Temple's bound for H₈⁷⁺ as a piece of the face-centred cubic lattice

Nuclei 1–8, each of charge 1, are fixed at (0,0,1), (0,1,0), (1,0,0), (1,2,0), (1,3,1), (2,1,0), (2,2,1) and (3,1,1), in units of 1.5/√2. An electron in ℝ³, at distances r₁, …, r₈ from them, has H = −½Δ − 1/r₁ − … − 1/r₈ in atomic units. We enclose its ground energy E from a trial function's mean ⟨H⟩ and variance σ².

Bounds are rounded outwards (lower ones down, upper ones up), and gaps come from the printed numbers. Each basis's ⟨H⟩ and Eckart's numerator are rounded up, and ρ and Eckart's denominator down.

The point group Cs makes the sites within {2,3}, {4,6} and {5,8} equivalent. The distances, which the sums use unrounded, are
site | to 1 | to 2 | to 3 | to 4 | to 5 | to 6 | to 7 | to 8 | others' charge/distance, summed | ⟨H⟩ in its 1s orbital
1 | 0 | 1.5 | 1.5 | 2.60 | 3.35 | 2.60 | 3 | 3.35 | 3.03 | −3.34
2 | 1.5 | 0 | 1.5 | 1.5 | 2.60 | 2.12 | 2.60 | 3.35 | 3.54 | −3.75
4 | 2.60 | 1.5 | 2.12 | 0 | 1.5 | 1.5 | 1.5 | 2.60 | 3.91 | −4.04
5 | 3.35 | 2.60 | 3.35 | 1.5 | 0 | 2.60 | 1.5 | 3 | 3.03 | −3.34
7 | 3 | 2.60 | 2.60 | 1.5 | 1.5 | 1.5 | 0 | 1.5 | 3.77 | −3.92

The ground state has no node, so the group leaves it unchanged, and all trial functions below are invariant too. If ρ is at most the next level of that symmetry, then ⟨(H−E)(H−ρ)⟩ ≥ 0, so E ≥ ⟨H⟩ − σ²/(ρ − ⟨H⟩) once ⟨H⟩ < ρ. Birman–Schwinger with N Sturmian shells on each of the 8 sites and a bounded tail certifies these floors under the first three such levels:
N | lowest | second | third | time
2 | −5.99 | −5.80 | −5.57 | 20 ms
4 | −4.80 | −4.16 | −3.63 | 40 ms
6 | −4.73 | −4.02 | −3.46 | 0.1 s
8 | −4.72 | −4.01 | −3.45 | 0.7 s
9 | −4.718 | −3.998 | −3.438 | 1.9 s
So take ρ = −4.

As a first trial function u, add up
e^(−1.5r₁²);
5e^(−1.5rᵢ²) for i = 2,3;
e^(−0.2rᵢ²) + 10e^(−1.5rᵢ²) for i = 4,6;
−e^(−0.2rᵢ²) + 2e^(−1.5rᵢ²) for i = 5,8;
2e^(−0.2r₇²) + 8e^(−1.5r₇²).
With T = −½Δ and V = T − H, normalized u has ⟨T⟩ = 0.878, ⟨V⟩ = 5.427, ‖Tu‖² = 2.23, 2⟨Tu,Vu⟩ = 11.81 and ⟨V²⟩ = 31.51. So ⟨H⟩ is in [−4.549, −4.548] and σ² = ‖Hu‖² − ⟨H⟩² ≈ 2.23 − 11.81 + 31.51 − 20.69, from unrounded integrals, is at most 1.24, which gives E ≥ −4.549 − 1.24/0.548 ≥ −6.82.

Now give each site Gaussians with exponents 0.04×2.5ʲ, j = 0–31 for s, 1–10 for p, 1–6 for d and 2–4 for f, and keep their combinations of that symmetry; the interval integrals take 27 s. Temple uses the Ritz vector, and Lehmann's bound is Temple's maximized over the basis, which grows in j or in angular momentum, whichever gives the smaller σ². The split is the percentage of σ² within 0.1 of a site, from 0.1 to 1, and beyond 1 (uncertified).
basis | size | ⟨H⟩ | σ² ≤ | split | Temple | Lehmann | its gap/(−E)
s, j≤3 | 20 | −4.580 | 1.02 | 34/51/15 | −6.34 | −6.26 | 36%
s, j≤6 | 35 | −4.634 | 0.593 | 56/32/12 | −5.57 | −5.51 | 19%
s, j≤10 | 55 | −4.636 | 0.289 | 24/50/26 | −5.10 | −5.07 | 9.2%
sp, j≤10 | 185 | −4.710 | 0.0799 | 83/11/6 | −4.83 | −4.82 | 2.3%
sp, j≤15 | 210 | −4.7108 | 0.0204 | 36/40/24 | −4.740 | −4.737 | 0.56%
spd, j≤15 | 336 | −4.7129 | 0.00752 | 94/4/2 | −4.724 | −4.724 | 0.24%
spd, j≤20 | 361 | −4.71299 | 0.00119 | 61/25/14 | −4.7147 | −4.7146 | 0.034%
spd, j≤25 | 386 | −4.712990 | 0.000576 | 19/52/29 | −4.71380 | −4.71364 | 0.014%
spdf, j≤25 | 473 | −4.713019 | 0.000137 | 56/29/15 | −4.71322 | −4.71320 | 0.0038%
spdf, j≤31 | 503 | −4.7130192 | 6.93×10⁻⁵ | 14/57/29 | −4.713117 | −4.713103 | 0.0018%
In the last row Temple's bound is 6.93×10⁻⁵/0.713 ≈ 9.7×10⁻⁵ under ⟨H⟩, and beats the Sturmian floor −4.718.

Raising the top exponent from 37253 to 3.6×10⁶ divides σ² by 6.3 and lifts Temple's bound by 0.0093, while the unrounded ⟨H⟩ moves by 7×10⁻⁹. A missing cusp costs variance in proportion to (charge × ψ)² at the site. The best ψ has |ψ| = 0.11 at {1}, |ψ| = 0.26 at {2,3}, |ψ| = 0.46 at {4,6}, |ψ| = 0.14 at {5,8} and |ψ| = 0.37 at {7}, which, counting every site, predicts shares of 2%, 18%, 57%, 5% and 18%; within 0.1 of the sites, the row spd, j≤15 has 2%, 18%, 57%, 5% and 18%.

Leaving out some of the 503 functions moves the two unrounded bounds as follows:
left out | ⟨H⟩ rises by | Lehmann falls by
j>10 | 6.5×10⁻⁶ | 0.090
exponents up to 0.1 | 2.3×10⁻⁷ | 2.8×10⁻⁶
p | 0.0010 | 0.020
d | 0.0010 | 0.0080
f | 2.9×10⁻⁵ | 0.00044
those on {1} | 0.00054 | 0.0011
those on {2,3} | 0.0066 | 0.0051
those on {4,6} | 0.022 | 0.19
those on {5,8} | 0.0019 | 0.0049
those on {7} | 0.0061 | 0.0069

The second level's floor from N = 2, −5.80, is under E itself and can't serve as ρ. With ρ = −4.16 from N = 4, Temple's last gap would be 0.00013 in place of 9.7×10⁻⁵. Lehmann's method with two levels under ρ = −3.44 gives E ≥ −4.713066. Its floor for the second level of this symmetry, with the second Ritz value, puts that level in [−3.990436, −3.990336], which is [0.72258, 0.72273] above E. By Eckart's inequality, at most (⟨H⟩ − E)/(ρ − E) ≤ 4.7×10⁻⁵/0.713 ≤ 6.6×10⁻⁵ of the last Ritz vector's squared norm lies outside the true state. Altogether −4.713066 ≤ E ≤ −4.7130192.